Closing an energy window from both sides: the valence electrons of BN⁻ at 2.95 Å

BN⁻, with its nuclei 2.95 Å apart along z. We keep 9 electrons in 8 localized ROHF/cc-pVTZ orbitals of the doublet, and freeze the other 4. Filled in the mean field: 1 = s(B), 2 = s(N), 3 = px(N), 4 = py(N). Half filled: 5 = pz(B). Empty: 6 = px(B), 7 = py(B), 8 = pz(N).

H = Σ h_pq E_pq + ½ Σ (pq|rs)(E_pq E_rs − δ_qr E_ps), where E_pq = a_p†a_q + b_p†b_q, and a and b annihilate up and down electrons. Our bounds are for this finite model, defined by these rounded integrals, with h_pq = h_qp, (pq|rs) = (qp|rs) = (rs|pq) and all others zero. Repulsion integrals under 5 were replaced by their mean field. All energies are in millihartree.
h11 = −2197, h22 = −3926, h33 = −3259, h44 = −3259, h55 = −2084, h66 = −2024, h77 = −2024, h88 = −3542, h12 = −16, h15 = −222, h18 = 33, h25 = 65, h28 = 92, h36 = 221, h47 = 221, h58 = 173
(11|11) = 458, (11|22) = 171, (11|33) = 172, (11|44) = 172, (11|55) = 430, (11|66) = 444, (11|77) = 444, (11|88) = 181, (22|22) = 662, (22|33) = 596, (22|44) = 596, (22|55) = 197, (22|66) = 185, (22|77) = 185, (22|88) = 666, (33|33) = 580, (33|44) = 524, (33|55) = 196, (33|66) = 187, (33|77) = 184, (33|88) = 581, (44|44) = 580, (44|55) = 196, (44|66) = 184, (44|77) = 187, (44|88) = 581, (55|55) = 450, (55|66) = 411, (55|77) = 411, (55|88) = 209, (66|66) = 468, (66|77) = 420, (66|88) = 194, (77|77) = 468, (77|88) = 194, (88|88) = 724
(15|15) = 87, (16|16) = 92, (17|17) = 92, (23|23) = 119, (24|24) = 119, (28|28) = 134, (34|34) = 28, (36|36) = 15, (38|38) = 32, (47|47) = 15, (48|48) = 32, (56|56) = 24, (57|57) = 24, (58|58) = 11, (67|67) = 24
(11|15) = −8, (11|18) = 11, (11|25) = 10, (11|28) = −21, (11|36) = 31, (11|47) = 31, (11|58) = 35, (22|15) = 36, (22|18) = −11, (22|25) = −25, (22|36) = −69, (22|47) = −69, (22|58) = −47, (33|15) = 34, (33|18) = −9, (33|25) = −21, (33|28) = −6, (33|36) = −65, (33|47) = −57, (33|58) = −39, (44|15) = 34, (44|18) = −9, (44|25) = −21, (44|28) = −6, (44|36) = −57, (44|47) = −65, (44|58) = −39, (55|15) = 24, (55|18) = 12, (55|25) = 12, (55|28) = −26, (55|36) = 25, (55|47) = 25, (55|58) = 34, (66|15) = 12, (66|18) = 13, (66|25) = 9, (66|28) = −20, (66|36) = 31, (66|47) = 26, (66|58) = 32, (77|15) = 12, (77|18) = 13, (77|25) = 9, (77|28) = −20, (77|36) = 26, (77|47) = 31, (77|58) = 32, (88|15) = 39, (88|18) = −12, (88|25) = −23, (88|28) = −8, (88|36) = −65, (88|47) = −65, (88|58) = −50
(13|16) = 11, (14|17) = 11, (15|18) = 10, (15|28) = −8, (16|23) = 5, (16|56) = 9, (16|68) = 6, (17|24) = 5, (17|57) = 9, (17|78) = 6, (23|26) = −20, (23|35) = −5, (24|27) = −20, (24|45) = −5, (25|28) = −15, (25|36) = 5, (25|47) = 5, (28|58) = −7, (36|47) = 13, (36|58) = 10, (38|68) = −5, (47|58) = 10, (48|78) = −5

We want a narrow window on the energy E of the lowest doublet. Is the lower bound or the trial state more at fault? The variational 2-RDM (two-electron reduced density matrix) lower bound, or bootstrap, is a semidefinite program. Its unknowns are the one- and two-body moments (expectation values), and it minimizes ⟨H⟩ under conditions that the true state meets. The moments that it finds, the minimizer, need not be those of any state. They can be taken real, and averaged over spin rotations and the changes of orbitals' signs that leave H unchanged. For an open shell, averaging over rotations makes the program smaller but the bound weaker. We start with the sum rules ⟨N⟩ = 9, ⟨E_pq N⟩ = 9⟨E_pq⟩ and ⟨S²⟩ = ¾, and with ⟨O†O⟩ ≥ 0 for every O that removes two electrons (the P condition), adds two (Q) or moves one (G). At each step we try further conditions, going on to larger ones, up to a limit, if none gains much. We shortlist them by their results, and from that list keep the cheapest that gains at least three quarters as much as the best. We then try some larger trial states, and take the smallest that would gain more than that condition did. As if full CI were out of reach, we allow at most 1999 coefficients.

For orbital 1, say, n1 = E11, m1 = 2 − n1, q1 = n1 − 1, S1 is its spin, and z1, s1 and d1 project on zero, single and double occupation. A configuration lists the number of electrons in each orbital. The upper bound comes from a cheap configuration-interaction (CI) trial state, here CI in the configurations 22111101, 22211001, 22110102, 22112100, 02111121, 22011201, 22101111 and 22201011, at −14835.643. Its main configurations, with their weights rounded down, are 22111101 61.8%, 22110102 20.5%, 22211001 12.6%, 22112100 2.3%, 02111121 1.3%, 22011201 0.71%. We start from the minimizer's likeliest configuration, and add others, now and later, in order of their gains in perturbation theory. Numbers are computed in floating point unless they are called proved. Proved bounds are rounded outwards. Unproved energies and gains can be off by 1 in their last digit, as we round them so that they add up. Working uses the printed numbers, an expectation value given without working uses the unrounded moments, and a 0 may be a small number rounded.

Step 1. P, Q and G give −14943.217, which leaves a gap of 107.574. We show a few of the moments, rounded, in units of 10⁻⁴. We mostly pick ones that differ a lot from the trial state's, or that a test below depends on.
moment | meaning | trial state | minimizer
n7 | electrons in py(B) | 325 | 4719
z1 | s(B) empty | 132 | 1230
S1·S5 | spin correlation of s(B) and pz(B) | 0 | 490
S1·S8 | spin correlation of s(B) and pz(N) | 0 | −467
S4·S6 | spin correlation of py(N) and px(B) | −4386 | −380
E74 | an electron from py(N) to py(B) | −664 | 1496
E61² | a pair from s(B) to px(B) | 0 | −3274
Against the trial state, the minimizer changes the terms of H that move no electrons by −9.71. Among the others, it saves most on moving a pair from s(B) to px(B) (−30.12), then an electron from py(N) to py(B) (−26.25), then an electron from px(N) to px(B) (−17.71).

Erdahl's T1 condition is ⟨O†O + OO†⟩ ≥ 0 for any sum O of products of three annihilators. The three-body terms cancel. T2 is like T1, but for products of a creator followed by two annihilators. The negative eigenvalues of the whole T1 matrix, over spin orbitals, add up to −23941 in those units, with most weight on products of the orbitals 167 (8%), 158 (6%), 156 (5%) and 157 (5%). Those of T2 add up to −90564, led by 1†18 (3%), 5†58 (3%), 1†16 (2%) and 1†17 (2%).

To find the numbered tests, we scan thousands of simple inequalities at the minimizer, and pick a few that it breaks, favouring short ones with a large estimated gain.

(1) An odd number of electrons in pz(B) leaves a net spin. With Y = q5 and T = 2 S1 − S5, Y + 2Tz is odd, so its square is at least 1, and averaging over rotations gives 3Y² + 4T² ≥ 3.
⟨Y²⟩ = ⟨1 − s5⟩ = 10000 − 6940 = 3060
⟨T²⟩ = ⟨3 s1 + ¾ s5 − 4 S1·S5⟩ = 3(215) + ¾(6940) − 4(490) = 3890
⟨3Y² + 4T² − 3⟩ = 3(3060) + 4(3890) − 30000 = −5260, which is impossible. The trial state gives 0.

(2) The spin of s(B) can't pair fully with px(N), py(N) and pz(N) at once. They have spin j ≤ 3/2, and its product with a spin ½ is at least −(j + 1)/2. So S1·(S3 + S4 + S8) ≥ −(5/4) s1.
⟨(5/4) s1 + S1·S3 + S1·S4 + S1·S8⟩ = (5/4)(215) + (−447) + (−447) + (−467) ≈ −1092, which is impossible. The trial state gives 0.

Three sets in braces give the orbitals for each of O's three factors. Doublet or quartet limits O to that spin. We can ask that a few orbitals have a positive reduced density matrix, with only the electron numbers and spins that the other orbitals can complete. Its higher moments are new unknowns, shared with any other condition on those orbitals.
A condition's cost is its number of Lagrange multipliers: one for an equation or inequality, and r(r + 1)/2 for each spin block with r rows, which makes 6304 for P, Q and G. Its least eigenvalue is that of its matrix at the current minimizer, in the moments' units, with a row for each distinct product of operators. Its gain is the rise in the bound when we add it and solve again. A density matrix has a row for each allowed state. Higher moments are chosen to make the least eigenvalue as large as possible, even where kept conditions share them.
To search for good orbitals for a type of condition, we estimate the gains of many choices, solve with up to three of the most promising, and list the best. Other candidates may just take the orbitals of a numbered test. In all we solve with 9 conditions, and list 7.
condition | cost | least eigenvalue | gain
(2) alone | 1 | – | 2.471
(1) alone | 1 | – | 1.875
density matrix of {1,5} | 15 | −225 | 4.545
quartet T2 on {1,5}†{1,4,5,8}{3,4,5,8} | 210 | −433 | 3.541
doublet T2 on {1,3,5}†{1}{1,5,6,7} | 231 | −591 | 9.775
T2 on {1,3,5}†{1,7}{1,5,6} | 681 | −591 | 10.019
density matrix of {1,3,4,8} | 944 | −7.7 | 4.528
We keep doublet T2 on {1,3,5}†{1}{1,5,6,7}, and the gap falls to 97.799.

We can also lower the upper bound. The trial state has 25 coefficients, one for each spin-adapted configuration, and we try some with more.
trial state | coefficients | fall in energy
the same CI with 22210002, 02110122, 02112102 and 22212000 added | 31 | 17.984
CI with at most one singly occupied orbital | 280 | −39.710
CISD (up to two electrons moved from 22111101) | 862 | 19.357
multireference CISD (up to two electrons moved from 22111101 or 22110102) | 958 | 23.498
We move to the same CI with 22210002, 02110122, 02112102 and 22212000 added, at −14853.627, and the gap falls to 79.815.

Step 2. The unit is now 10⁻³.
moment | meaning | trial state | minimizer
n7 | electrons in py(B) | 41 | 460
m4n7 | holes in py(N) times electrons in py(B) | 45 | 557
S1·S5 | spin correlation of s(B) and pz(B) | 0 | 35
S4·S6 | spin correlation of py(N) and px(B) | −373 | −26
E74 | an electron from py(N) to py(B) | −48 | 146

The negative eigenvalues of T1 add up to −2163, led by 167 (8%), 178 (5%), 168 (4%) and 447 (4%). Those of T2 add up to −7950, led by 1†18 (3%), 5†58 (3%), 1†14 (2%) and 1†13 (2%).

(3) X = m4 − n7, or 2 less the electrons in py(N) and py(B), takes integer values, so X² ≥ X.
⟨X⟩ = ⟨m4 − n7⟩ = 723 − 460 = 263
⟨X²⟩ = ⟨m4 + n7 + 2 z4 + 2 d7 − 2 m4n7⟩ = 723 + 460 + 2(9) + 2(32) − 2(557) = 151
⟨½X(X − 1)⟩ = ½(151) − ½(263) = −56, which is impossible. The trial state gives 18.4. Mixing in 56/74.4 ≈ 75% of the trial state would repair it, so alone it can close at most that much of the gap.

(4) The spin of pz(B) can couple to s(B) only while that holds one electron, and S1·S5 is −¾ in a singlet and ¼ in a triplet. So S1·S5 ≤ ¼ s1.
⟨¼ s1 − S1·S5⟩ = ¼(98) − 35 = −10.5, which is impossible. The trial state gives 0.

Braces limit O to some orbitals.
We solve with 15 conditions, and list 9. From a long list like this one we also drop some at random, but never the best of all.
condition | cost | least eigenvalue | gain
(4) alone | 1 | – | 1.054
(3) alone | 1 | – | 0.130
T2 on {1,3,5}†{1,7}{1,5,6} | 681 | −3.1 | 0.244
T2 on {1,3,5,6,8}†{5,8}{1,5,8} | 940 | −59 | 2.129
doublet T2 on {1,5,6,8}†{1,5}{3,5,6} | 990 | −37 | 2.666
quartet T2 on {1,5,7}†{1,4,5,7,8}{3,4,5,7,8} | 1035 | −43 | 0.830
density matrices of {1,5,6,7} and {1,5,7,8} | 1888 | −1.0 | 9.513
T1 on {1,3,4,6,7,8} | 2695 | −51 | 3.808
T2 on {1,5,8}†{1,3,5,6}{3,5,6,8} | 2880 | −53 | 3.474
The last addition has cut the gain of T2 on {1,3,5}†{1,7}{1,5,6} from 10.019 to 0.244. We keep the density matrices of {1,5,6,7} and {1,5,7,8}, and the gap falls to 70.302.

trial state | coefficients | fall in energy
the same CI with 02211021, 02211201, 02112120, 22012200, 21111102, 02212002, 22102110 and 02210022 added | 47 | 8.833
CISD (up to two electrons moved from 22111101) | 862 | 1.373
multireference CISD (up to two electrons moved from 22111101 or 22110102) | 958 | 5.514
CI with at most three singly occupied orbitals | 1400 | 4.735
The condition gained more, so the trial state stays.

Step 3.
moment | meaning | trial state | minimizer
n6 | electrons in px(B) | 815 | 397
S3·S5 | spin correlation of px(N) and pz(B) | −143 | −241
S4·S6 | spin correlation of py(N) and px(B) | −373 | −20
S4·S7 | spin correlation of py(N) and py(B) | 0 | −180
E74 | an electron from py(N) to py(B) | −48 | 137
Against the trial state, the minimizer changes the terms of H that move no electrons by −19.58. Among the others, it saves most on moving an electron from py(N) to py(B) (−34.41), then a pair from s(B) to px(B) (−21.39), then an electron from px(N) to px(B) (−15.65).

The negative eigenvalues of T1 add up to −1441, led by 447 (7%), 336 (7%), 458 (5%) and 347 (5%). Those of T2 add up to −4006, led by 5†58 (5%), 5†35 (2%), 5†45 (2%) and 8†45 (2%).

(5) While pz(B) holds one electron, the other orbitals have spin 0 or 1, to make ½ in all. Then S5·S = ½(S² + S5² − (S − S5)²) is ¾ or −¼. So S5·S ≥ −¼ s5.
⟨S5·S⟩ = ⟨¾ s5 + S1·S5 + S2·S5 + S3·S5 + S4·S5 + S5·S6 + S5·S7 + S5·S8⟩ = ¾(734) + 6 + 0 + (−241) + (−237) + 54 + 49 + (−486) = −304.5
⟨¼ s5 + S5·S⟩ = ¼(734) + (−304.5) = −121, which is impossible. The trial state gives 27.1.

(6) An odd number of electrons in s(N) and px(B) leaves a net spin. With Y = m2 + 2 m3 − n6 − 1 and T = S2 + S6, Y + 2Tz is odd, so 3Y² + 4T² ≥ 3.
⟨Y²⟩ = ⟨1 − m2 + 3 n6 + 2 z2 + 8 z3 + 2 d6 + 4 m2m3 − 2 m2n6 − 4 m3n6⟩ = 1000 − 4 + 3(397) + 2(2) + 8(10) + 2(25) + 4(2) − 2(4) − 4(497) = 333
⟨T²⟩ = ⟨¾ s2 + ¾ s6 + 2 S2·S6⟩ = ¾(0) + ¾(348) + 2(−1) = 259
⟨3Y² + 4T² − 3⟩ = 3(333) + 4(259) − 3000 = −965, which is impossible. The trial state gives 0.

T2′ extends T2 by letting each of its two squares add its own single annihilators, on any of the same orbitals, to O. Three-positivity is ⟨O†O⟩ ≥ 0 for every O with terms of degree one and three, with the three-body moments as new unknowns.
We solve with 17 conditions, and list 9.
condition | cost | least eigenvalue | gain
(5) for every choice of orbitals | 8 | – | 0.315
density matrix of {2,3,6} | 105 | −2.5 | 0.322
T1 on {1,3,4,6,7,8} | 2695 | −52 | 3.594
quartet T2 on {1,4,5,8}†{1,4,5,6,7,8}{3,4,5,6,7,8} | 3570 | −39 | 1.056
doublet T2 on {3,4,5,6,7,8}†{5,7,8}{4,5,7,8} | 4095 | −29 | 1.004
three-positivity on {4,5,7,8} | 5732 | −29 | 2.177
T1 on {1,3,4,5,6,7,8} | 6958 | −59 | 5.869
T2′ on {3,4,5,6,7,8}†{3,4,8}{3,5,7,8} | 10263 | −55 | 6.578
T2′ on {3,4,5,6,8} | 10455 | −73 | 4.555
We keep T1 on {1,3,4,5,6,7,8}, and the gap falls to 64.433.

trial state | coefficients | fall in energy
the same CI with 02211021, 02211201, 02112120 and 22012200 added | 38 | 7.488
CISD (up to two electrons moved from 22111101) | 862 | 1.373
multireference CISD (up to two electrons moved from 22111101 or 22110102) | 958 | 5.514
multireference CISD (up to two electrons moved from 22111101, 22110102 or 22211001) | 1047 | 11.091
We move to the same CI with 02211021, 02211201, 02112120 and 22012200 added, at −14861.115, and the gap falls to 56.945.

Step 4.
moment | meaning | trial state | minimizer
m4 | holes in py(N) | 1003 | 737
n7 | electrons in py(B) | 50 | 338
S4·S7 | spin correlation of py(N) and py(B) | 0 | −133
E63 | an electron from px(N) to px(B) | 449 | 125
E74 | an electron from py(N) to py(B) | −40 | 100

The negative eigenvalues of T1 add up to −36, led by 256 (16%), 268 (11%), 156 (6%) and 588 (5%). Those of T2 add up to −1174, led by 5†58 (12%), 1†13 (4%), 8†58 (4%) and 5†88 (4%).

We solve with 7 conditions, and list 5.
condition | cost | least eigenvalue | gain
three-positivity on {2,5,8} | 1094 | −1.0 | 0.167
quartet T1 | 1596 | −2.5 | 0.042
T2 on {2,3,5,8}†{2,5,8}{1,3,5,8} | 3906 | −3.9 | 0.321
T2′ on {3,4,5,6,7,8}†{3,4,8}{3,5,7,8} | 10263 | −35 | 5.157
doublet T2 on {1,3,5,6,7,8}†{5,6,8}{1,3,5,6,7,8} | 13203 | −22 | 1.082
We keep T2′ on {3,4,5,6,7,8}†{3,4,8}{3,5,7,8}, and the gap falls to 51.788.

trial state | coefficients | fall in energy
the same CI with 02212020 and 02212200 added | 40 | 1.949
CISD (up to two electrons moved from 22211001) | 500 | −4.759
multireference CISD (up to two electrons moved from 22211001, 22111101 or 22110102) | 1047 | 3.603
CISDT (up to three electrons moved from 22211001) | 1420 | 3.392
The condition gained more, so the trial state stays.

Step 5.
moment | meaning | trial state | minimizer
m4 | holes in py(N) | 1003 | 705
S1·S3 | spin correlation of s(B) and px(N) | 0 | −51
S1·S4 | spin correlation of s(B) and py(N) | 0 | −59
S4·S6 | spin correlation of py(N) and px(B) | −236 | −41
E74 | an electron from py(N) to py(B) | −40 | 92
Against the trial state, the minimizer changes the terms of H that move no electrons by −3.09. Among the others, it saves most on moving an electron from py(N) to py(B) (−29.18), then an electron from px(N) to px(B) (−21.84).

The negative eigenvalues of T1 add up to −29, led by 588 (10%), 156 (8%), 358 (7%) and 168 (7%). Those of T2 add up to −988, led by 1†14 (12%), 1†13 (11%), 1†16 (8%) and 1†18 (7%).

(7) W = 3 S1·S3 + 2 S1·S4 vanishes unless s(B) has an unpaired electron. If only orbital 3 has one too, W ≥ −9/4, and if only 4 has, W ≥ −3/2. If both have, W is 5/4 in the quartet and −5/4 ± ½√7 in the doublets. So, rounding down, W ≥ −(21/8) s1.
⟨(21/8) s1 + 3 S1·S3 + 2 S1·S4⟩ = (21/8)(37) + 3(−51) + 2(−59) ≈ −174, which is impossible. The trial state gives 0.

We solve with 14 conditions, and list 9.
condition | cost | least eigenvalue | gain
(7) alone | 1 | – | 0.258
(7) for every choice of orbitals | 336 | – | 0.327
density matrices of {1,2,4}, {1,3,4}, {1,4,7} and {2,5,8} | 420 | −2.3 | 0.591
three-positivity on {1,2,5,8} | 5732 | −4.7 | 0.795
quartet T2 on {1,2,4,5,8}†{1,3,4,5,6,7,8}{2,3,4,5,6,7,8} | 9870 | −30 | 1.103
doublet T2 on {1,3,5,6,7,8}†{5,6,8}{1,3,5,6,7,8} | 13203 | −11 | 0.296
all of T1 | 15792 | −3.2 | 0.235
three-positivity on {1,3,5,6,8} | 21330 | −20 | 1.926
T2′ on {1,2,5,6,8}†{1,3,4,5,6}{1,2,4,5,7,8} | 44116 | −28 | 1.571
We keep three-positivity on {1,3,5,6,8}, and the gap falls to 49.862.

trial state | coefficients | fall in energy
the same CI with 02212020 and 02212200 added | 40 | 1.949
the same CI with 02212020, 02212200, 02212002 and 22102110 added | 43 | 2.677
the same CI with 02212020, 02212200, 02212002, 22102110, 21111102, 21112101, 22210200 and 02210022 added | 55 | 3.470
multireference CISD (up to two electrons moved from 22211001, 22111101 or 22110102) | 1047 | 3.603
We move to the same CI with 02212020 and 02212200 added, at −14863.064, and the gap falls to 47.913.

Step 6. The unit is now 10⁻⁴.
moment | meaning | trial state | minimizer
m4 | holes in py(N) | 10030 | 6872
z1 | s(B) empty | 386 | 508
S1·S4 | spin correlation of s(B) and py(N) | 0 | −595
S4·S7 | spin correlation of py(N) and py(B) | 0 | −1872
E74 | an electron from py(N) to py(B) | −353 | 1190

The negative eigenvalues of T1 add up to −142, led by 588 (14%), 277 (11%), 447 (10%) and 336 (8%). Those of T2 add up to −6595, led by 1†14 (20%), 1†17 (7%), 1†18 (6%) and 5†58 (4%).

(8) W = S1·S4 − S1·S5 vanishes unless s(B) has an unpaired electron. If only orbital 4 has one too, W ≥ −¾, and if only 5 has, W ≥ −¼. If both have, W is 0 in the quartet and ±½√3 in the doublets. So, rounding down, W ≥ −⅞ s1.
⟨⅞ s1 + S1·S4 − S1·S5⟩ = ⅞(321) + (−595) − 58 ≈ −372, which is impossible. The trial state gives 0.

condition | cost | least eigenvalue | gain
(8) alone | 1 | – | 0.149
quartet T1 | 1596 | 66 | 0.000
quartet T2 on {1,2,5,8}†{1,3,4,5,6,7,8}{2,3,4,5,6,7,8} | 6328 | −356 | 0.951
quartet T2 on {1,2,3,4,5,6,8} | 10878 | −252 | 0.650
doublet T2 on {1,2,4,5,8}†{1,2,4,5}{1,3,5,7,8} | 16290 | −102 | 0.763
T2′ on {1,2,5,6,8}†{1,3,4,5,6}{1,2,4,5,7,8} | 44116 | −328 | 1.195
We keep quartet T2 on {1,2,5,8}†{1,3,4,5,6,7,8}{2,3,4,5,6,7,8}, and the gap falls to 46.962.

trial state | coefficients | fall in energy
the same CI with 02212002, 22102110, 22202010 and 21111102 added | 49 | 1.256
the same CI with 02212002, 22102110, 22202010, 21111102, 20212002, 21112101, 02221011 and 12212001 added | 59 | 2.243
multireference CISD (up to two electrons moved from 22211001, 22111101 or 22110102) | 1047 | 1.654
CISDT (up to three electrons moved from 22211001) | 1420 | 1.443
We move to the same CI with 02212002, 22102110, 22202010 and 21111102 added, at −14864.320, and the gap falls to 45.706.

We stop here, as the conditions' gains have become small next to their total so far.

These six additions cost 46998. Leaving out each addition in turn would lose 0.000, 4.393, 2.708, 3.973, 1.811 and 0.951. So doublet T2 on {1,3,5}†{1}{1,5,6,7} could now be dropped. For comparison, with the last trial state, P, Q and G would leave 64.288 with all of T1 at a cost of 15792, or 45.523 with all of T2′ at a cost of 164856.

For the member of the multiplet with Sz = S, which S₊ annihilates, instead of the average over rotations, P, Q and G alone would cost 18200 and leave an energy gap of 73.511.

For the conditions that we kept, the Lagrange multipliers write H as a constant plus terms with nonnegative expectation values (a sum-of-squares certificate, too long to print). Rounding them and the trial state, checking in exact arithmetic and rounding the result outwards proves −14910.026 ≤ E ≤ −14864.319.
Evaluating the certificate in the trial state shows where the remaining gap is, rounded so as to add up: 0.207 in P, 3.766 in Q, 28.474 in G, 3.359 in the density matrices of {1,5,6,7} and {1,5,7,8}, 2.664 in T1 on {1,3,4,5,6,7,8}, 4.214 in T2′ on {3,4,5,6,7,8}†{3,4,8}{3,5,7,8}, 2.421 in three-positivity on {1,3,5,6,8} and 0.601 in quartet T2 on {1,2,5,8}†{1,3,4,5,6,7,8}{2,3,4,5,6,7,8}. The other condition has under 0.001. Full CI, which is affordable here, gives −14867.865, so 3.545 of the gap is the trial state's own error.